An acceptor in a cubic valence band without spin–orbit coupling under uniaxial strain

The Luttinger parameters are γ₁ = 1, γ₂ = 0.2 and γ₃ = 0.35. With spin-1 matrices J, in effective atomic units, H = 0.9p² − 0.6Σ_a p_a²J_a² − 1.05Σ_(a<b) p_ap_b(J_aJ_b + J_bJ_a) − 0.25J_z² − 1/r. Enclose E, the lowest level with F_z = L_z + J_z ≡ 0 mod 4 and odd parity, in the 3D continuum.

Bounds, including intermediate ones, are rounded outwards (lower ones down, upper ones up); even an exact value may get a small safety margin. Gaps and percentages come from the printed numbers.

The bands' inverse masses are 0.6 and 1.8 along [001], and 0.3 and 2.4 along [111]. At p = 0 the states J_z = 1, 0, −1 have energies −0.25, 0 and −0.25, so the lowest edge is E₀ = −0.25. The kinetic energy is ½p·Gp for a 9×9 matrix G, whose symmetric choice has eigenvalues −0.45 (×3), 0.75 (×2), 1.65 (×3) and 3.9. The momenta commute, so 0.6iε_abc J_c can be added to G_ab for free, which makes them 0.15 (×5), 1.05 (×3) and 5.1.

The kinetic energy is at least 0.0745p², and the sector's lowest Coulomb level has n = 2, so E ≥ −1/(2·0.149·2²) − 0.25 ≥ −1.0890. From above, the trial function r e^(−λr) with nℓ, m, spin = 2p, 1, −1 has ⟨H⟩ = 0.54λ² − 0.5λ − 0.25, and λ = 0.46 gives E ≤ −0.3657.

To prove E ≥ ε, show that H − ε has no negative eigenvalue. For a share t of the kinetic energy, write H − ε = [t(p² + λ²)/2 − 1/r] + W. The bracket is diagonal in the Sturmians, which are Coulomb functions with the common exponent λ and ⟨1/r⟩ = 1. Its entries are tλn − 1, with n = radial nodes + ℓ + 1, so only the first few are negative. W is a sum of squares ‖Xψ‖². Projecting each Xψ on a few Sturmians can only lower it, and leaves a finite matrix (Bazley–Fox).

Now every square is projected on n ≤ N + 1 and ℓ ≤ max ℓ + 1. The upper bound is Rayleigh–Ritz's on n ≤ N, with its own λ, and both are checked in interval arithmetic.
N | max ℓ | functions | λ | t | lower | upper | gap/binding | seconds, given λ
2 | 1 | 3 | 2.5 | 0.148 | −0.72 | −0.547 | 0.48 | 0.05
3 | 2 | 6 | 2.5 | 0.14 | −0.73 | −0.547 | 0.51 | 0.06
4 | 3 | 14 | 2.5 | 0.12 | −0.650 | −0.577 | 0.20 | 0.06
6 | 5 | 39 | 2.5 | 0.11 | −0.6199 | −0.6064 | 0.037 | 0.07
8 | 6 | 73 | 2.5 | 0.11 | −0.6170 | −0.6078 | 0.025 | 0.08
11 | 7 | 168 | 2.5 | 0.11 | −0.6138 | −0.6107 | 0.0086 | 0.1
15 | 8 | 280 | 2 | 0.14 | −0.6135 | −0.6107 | 0.0077 | 0.2
21 | 9 | 628 | 2.5 | 0.11 | −0.61269 | −0.61228 | 0.0011 | 1
λ and t are only roughly tuned in each row, so a row can do worse than an earlier bound. The binding energy obeys 0.36228 ≤ E₀ − E ≤ 0.36269, and relative gaps use its lower end. The earlier lower bound falls short of the best upper one by 132% (G's least eigenvalue).

At N = 15 and ε = −0.6135, W = ½p·(G − 0.14)p + diag(0.0835, 0.3335, 0.0835).

Keeping only the lowest angular momenta, at N = 15 and the same λ, with t searched afresh:
max ℓ | its weight in ψ at N = 21 (uncertified) | lower | upper
1 | 0.8705 | −0.81 | −0.547
3 | 0.0967 | −0.649 | −0.578
5 | 0.0291 | −0.6170 | −0.6081

The best Ritz function's moments (uncertified), with the first trial's in brackets, are ⟨1/r⟩ ≈ 0.726 (0.230), ⟨r⟩ ≈ 1.78 (5.43), ⟨p²⟩ ≈ 2.56 (0.212) and ⟨J_z²⟩ ≈ 0.997 (1.00).

Other levels, bounded the same way:
sector | level | lower | upper | level − E ≥ | ≤
F_z ≡ 1 mod 4, even | 1 | −1.2011 | −1.1989 | −0.5889 | −0.5862
F_z ≡ 0 mod 4, even | 1 | −1.0241 | −1.0214 | −0.4119 | −0.4087
F_z ≡ 1 mod 4, odd | 1 | −0.52570 | −0.52535 | 0.08658 | 0.08734

Varying the coefficient of J_z²:
coefficient of J_z² | E₀ | binding at least | at most
0 | 0 | 0.3618 | 0.3645
−0.125 | −0.125 | 0.3612 | 0.3639
−0.25 | −0.25 | 0.36228 | 0.36269
−0.5 | −0.5 | 0.3601 | 0.3628
−1 | −1 | 0.3594 | 0.3620